Nine electrons in a three-dimensional parabolic dot

N = 9 electrons have H = Σ½(pᵢ² + rᵢ²) + ΣV(rᵢⱼ) on ℝ³, in oscillator units, with V = 4/r for each of 36 pair distances r. This is Hooke's atom with ω = 1/16 in atomic units. E is the ground-state energy.

Bounds are rounded outwards (lower ones down, upper ones up), and the constants in the tangent and Onsager bounds in the safe direction. Gaps come from the printed numbers.

Filling shells gives 2 × 1.5 + 6 × 2.5 + 1 × 3.5 = 21.5 for V = 0, of which 20 is internal. Keeping fractions x of the internal kinetic energy and y of the trap leaves 20√(xy).

Tangent: convexity in r² gives 1/r ≥ 3/(2 × 3.5) − r²/(2 × 3.5³). Over 36 pairs that uses 9 × 4/3.5³ ≤ 0.83966 of the trap, so E ≥ 1.5 + 20√0.16034 + 216/3.5, at least 71.22.

Pairs: give them 0.9 of the kinetic energy and 0.98 of the trap, as 1.8p²/9 + 0.98r²/18 + 4/r each. Its levels are certified to be at least 1.9893 if even and 2.0265 if odd, and the Young diagram [2⁴,1] allows the most even pairs, (36 − 12)/2 = 12. So E ≥ 1.5 + 20√(0.1 × 0.02) + 12 × 1.9893 + 24 × 2.0265 ≥ 74.90. Giving them everything, as Hall and Post do, yields 74.99, which is better.

Onsager: centre a countercharge 9 on the centre of mass, ρ = 0, filling a ball of radius 3.5. Its potential is at least 13.5(1 − ρ²/36.75)/3.5, and its self-energy is 48.6/3.5. Spreading each electron in a ball of radius 3.5/∛9 costs at most 0.9∛9/3.5. As field energy is positive, ΣV + 0.83966 × ½Σρᵢ² ≥ 4 × (20.828 − 4.814) up to rounding, so E ≥ 1.5 + 20√0.16034 + 64.056, at least 73.56.

From above, average the C(12, 1) determinants of least quanta at internal frequency Ω. By relative quanta q, with 1/r in units of √(Ω/2π):
q | pairs | ⟨1/r⟩ | product
0 | 63/8 | 2 | 15.750
1 | 177/8 | 4/3 | 29.500
2 | 33/8 | 7/6 | 4.813
3 | 15/8 | 1 | 1.875
The sum is 51.938, so the energy is 1.5 + 10(Ω + 1/Ω) + 82.881√Ω, and Ω = 0.35 gives E ≤ 82.61.

Relative to the shift 82.61 − 21.5, the gaps are 19% for the tangent, 12% for pairs and 15% for Onsager, so 74.99 ≤ E ≤ 82.61.

For other N:
N | free | tangent point | tangent bound | radius | Onsager | Ω | upper
4 | 8 | 2.85 | 17.74 | 2.85 | 17.30 | 0.48 | 20.27
8 | 18 | 3.4 | 58.02 | 3.35 | 59.44 | 0.36 | 67.13
10 | 25 | 3.6 | 85.37 | 3.6 | 88.83 | 0.35 | 99.22
18 | 53 | 4.3 | 230.81 | 4.3 | 249.08 | 0.28 | 270.08